A relativistic kinetic energy with a quartic potential in three dimensions

(a) A particle in three dimensions has H = √(p² + M²) + V with M = 1 and V = 2r⁴ (ħ = c = 1). Enclose its lowest energy E₀ with angular momentum ℓ = 1.
(b) As in (a), with V = 4r⁴.

Bounds are rounded outwards (lower ones down, upper ones up), and Kato's constant is rounded down. Gaps and percentages come from the rounded numbers as printed.

(a) Writing ψ = rYf(r), with Y a spherical harmonic, makes f a radial function in 5 dimensions, on which |p| acts as it does there. As e^(−t|p|) preserves positivity, Barta's |p| ≥ (|p|φ)/φ holds for φ > 0. On the Poisson kernel b(b² + r²)^(−3), and on its integral over b, |p| acts as −∂/∂b. By Cauchy–Schwarz, √(p² + M²) ≥ k|p| + M√(1 − k²) for 0 ≤ k ≤ 1.

Kato's inequality has the constant π/2 > 25/16 here, so |p| ≥ (25/16)/r. With k = 12/13 and U = V + (12/13)((25/16)/r),
  r(U − 5/2) = 2r⁵ − 5r/2 + 75/52 = (r − 2/3)²(2r³ + 8r²/3 + 8r/3 + 211/348) + (5525/3132)(r − 53/65)² ≥ 0
so E₀ ≥ 5/2 + 5/13 = 75/26 > 2.88.

φ = (4/9 + r²)^(−2) gives |p| ≥ (8/3)/(4/9 + r²). With k = 12/13 and U = V + (12/13)((8/3)/(4/9 + r²)),
  (9r² + 4)(U − 46/15) = 18r⁶ + 8r⁴ − 138r²/5 + 1928/195 = (r² − 7/12)²(18r² + 29) + 13r²/120 + 179/9360 ≥ 0
so E₀ ≥ 46/15 + 5/13 = 673/195 > 3.45.

φ = (1 + r²)^(−3) gives |p| ≥ (5 − r²)/(1 + r²). With k = 12/13 and U = V + (12/13)((5 − r²)/(1 + r²)),
  (r² + 1)(U − 13/4) = 2r⁶ + 2r⁴ − 217r²/52 + 71/52 = 2r²(r² − 1/2)² + 4(r² − 243/416)² + 23/43264 ≥ 0
so E₀ ≥ 13/4 + 5/13 = 189/52 > 3.63.

Upper bound. The state f = e^(−a²r²/2) has ⟨H⟩ ≤ √(5a²/2 + 1) + 35/(2a⁴), by concavity of the root. That is least near a = 2.15, and a = 9/4 gives E₀ ≤ √874/8 + 4480/6561 < 4.38.

So 3.63 ≤ E₀ ≤ 4.38, a gap of 23% of the height above M + min V (3.21). Numerically (uncertified) E₀ ≈ 4.210. On the same scale the lower bounds 2.88, 3.45 and 3.63 miss it by 41%, 24% and 18%, and the upper by 5.3%.

(b) Kato's inequality has the constant π/2 > 25/16 here, so |p| ≥ (25/16)/r. With k = 12/13 and U = V + (12/13)((25/16)/r),
  r(U − 72/25) = 4r⁵ − 72r/25 + 75/52 = r(r − 3/5)²(4r² + 24r/5 + 108/25) + (432/125)(r − 77/120)² + 786/40625 ≥ 0
so E₀ ≥ 72/25 + 5/13 = 1061/325 > 3.26.

φ = (4/9 + r²)^(−2) gives |p| ≥ (8/3)/(4/9 + r²). With k = 24/25 and U = V + (24/25)((8/3)/(4/9 + r²)),
  (9r² + 4)(U − 18/5) = 36r⁶ + 16r⁴ − 162r²/5 + 216/25 = 36r²(r² − 1/2)² + 52(r² − 2/5)² + r²/5 + 8/25 ≥ 0
so E₀ ≥ 18/5 + 7/25 = 97/25 = 3.88.

φ = (1 + r²)^(−3) gives |p| ≥ (5 − r²)/(1 + r²). With k = 24/25 and U = V + (24/25)((5 − r²)/(1 + r²)),
  (r² + 1)(U − 15/4) = 4r⁶ + 4r⁴ − 471r²/100 + 21/20 = 4r²(r² − 2/5)² + (36/5)(r² − 3/8)² + r²/20 + 3/80 ≥ 0
so E₀ ≥ 15/4 + 7/25 = 403/100 = 4.03.

Upper bound. The state f = e^(−a²r²/2) has ⟨H⟩ ≤ √(5a²/2 + 1) + 35/a⁴, by concavity of the root. That is least near a = 2.47, and a = 5/2 gives E₀ ≤ √266/4 + 112/125 < 4.98.

So 4.03 ≤ E₀ ≤ 4.98, a gap of 25% of the height above M + min V (3.79). Numerically (uncertified) E₀ ≈ 4.792. On the same scale the lower bounds 3.26, 3.88 and 4.03 miss it by 40%, 24% and 20%, and the upper by 5.0%.